Bosons at fillings 1/2, 1 and 6 of the lowest Landau level, with V₀ = 1, V₂ = 0.1 and V₄ = 1

Spinless bosons on the infinite plane are confined to the lowest Landau level, with ν particles per flux quantum. A pair with relative angular momentum m costs Vₘ, with V₀ = 1, V₂ = 0.1 and V₄ = 1, and all others zero. We bound e, the least energy per particle, in this projected model.

Bounds are rounded outwards: lower ones down, and upper ones (the trial states' energies) up. Gaps and percentages come from the printed numbers.

The guiding centres Rⱼ have a structure factor s = ⟨|Σⱼ exp(ik·Rⱼ)|²⟩/N ≥ 0, averaged over angles and without the mean density's peak. Write x = k² and [f] = ∫s f exp(−x/2) dx. A particle has on average aₘ = 2ν − 2(−1)ᵐ + [Lₘ] ≥ 0 partners of relative angular momentum m, with Laguerre's Lₘ(x). The statistics make aₘ = 0 for odd m. With U = L₀ + 0.1L₂ + L₄ = 21/10 − (21/5)x + (61/20)x² − (2/3)x³ + (1/24)x⁴, e = ½ΣVₘaₘ = 2.1ν − 2.1 + [U]/2. Since s ≥ 0, any W ≤ U has [W] ≤ [U]. A certificate is a W whose moment the constraints bound from below. Interval arithmetic proves each inequality for all x > 0.

ν = 1/2.
W = 0.704L₀ − 0.168L₁ − 0.05L₃ + 0.974L₄ − 0.007L₅ + 0.001L₇ = 1.454 − 3.55x + 5.645x²/2 − 3.811x³/6 + 0.974x⁴/24 − 0.014x⁵/120 + 0.007x⁶/720 − 0.001x⁷/5040 ≤ U

x | 0.5 | 1 | 2 | 2.7 | 4 | 7.9 | 10 | 15
U | 0.682 | 0.325 | 1.233 | 2.087 | 2.100 | −7.130 | 15.10 | 485
W | 0.308 | 0.132 | 1.209 | 2.087 | 2.070 | −7.136 | 14.94 | 482

So [W] = 3.804 − 2.908ν + 0.704a₀ + 0.974a₄, and e ≥ −1.05 + 1.175 = 0.125.

ν = 1.
W = −0.33L₁ − 0.02L₃ + 0.99L₄ = 0.64 − 3.57x + 5.88x²/2 − 3.94x³/6 + 0.99x⁴/24 ≤ U

x | 0.5 | 1 | 2 | 4 | 6.9 | 10 | 19.3
U | 0.682 | 0.325 | 1.233 | 2.100 | −6.229 | 15.10 | 2050
W | −0.490 | −0.605 | 0.667 | 1.933 | −6.239 | 14.77 | 2030

So [W] = 2.68 − 1.28ν + 0.99a₄, and e ≥ 0.7.

ν = 6. Use the same certificate.

So [W] = 2.68 − 1.28ν + 0.99a₄, and e ≥ 10.5 − 2.5 = 8.

From above, a condensate with one vortex in each cell of area 2π has e = νΣU(G²) exp(−G²/2), over all reciprocal vectors. The triangular lattice's first shells, of six each, have G² = 4π/√3 times 1, 3 and 4, where U = −6.977, 3833 and 15710. The table sums all shells, unrounded. Laughlin's 1/p state has aₘ = 0 for m < p, so its energy is at most the largest that the constraints then allow.

State | ν = 1/2 | ν = 1 | ν = 6
triangular vortex lattice | 0.734 | 1.47 | 8.80
square vortex lattice | 1.296 | 2.60 | 15.55
Laughlin fluid | 2.668 (1/2) | – | –
domains of Laughlin's 1/2 and a vortex lattice | – | 1.98 (lattice at ν = 5/4) | –

Optimized lower bounds follow, first from the pair constraints up to a given m, and last with one group of them left out.

Constraints | ν = 1/2 | ν = 1 | ν = 6 | Time
m ≤ 4 | 0.107 | 0.72 | 8.05 | 0.02 s
m ≤ 5 | 0.107 | 0.72 | 8.05 | 0.02 s
m ≤ 7 | 0.128 | 0.72 | 8.05 | 0.04 s
m ≤ 11 | 0.134 | 0.72 | 8.05 | 0.04 s
m ≤ 15 | 0.134 | 0.72 | 8.05 | 0.05 s
m ≤ 19 | 0.135 | 0.72 | 8.05 | 0.06 s
m ≤ 19 without the statistics' zeros | 0 | 0 | 6.73 | –
m ≤ 19 without aₘ ≥ 0 | −2.297 | −1.67 | 4.68 | –

With gaps relative to the best trial energy:
At ν = 1/2, 0.135 ≤ e ≤ 0.734 (82%).
At ν = 1, 0.72 ≤ e ≤ 1.47 (51%).
At ν = 6, 8.05 ≤ e ≤ 8.80 (8.5%).

The first amplitudes at the relaxations' optima are uncertified, and 0 means under 0.0005.

m | 0 | 2 | 4 | 6
ν = 1/2: aₘ with pair constraints | 0 | 2.70 | 0 | 6.71
in the best trial state | 1.16 | 3.07 | 0 | 4.29
ν = 1: aₘ with pair constraints | 0.72 | 7.38 | 0 | 4.36
in the best trial state | 2.32 | 6.13 | 0 | 8.57
ν = 6: aₘ with pair constraints | 12.30 | 38.12 | 0 | 46.07
in the best trial state | 13.92 | 36.79 | 0 | 51.43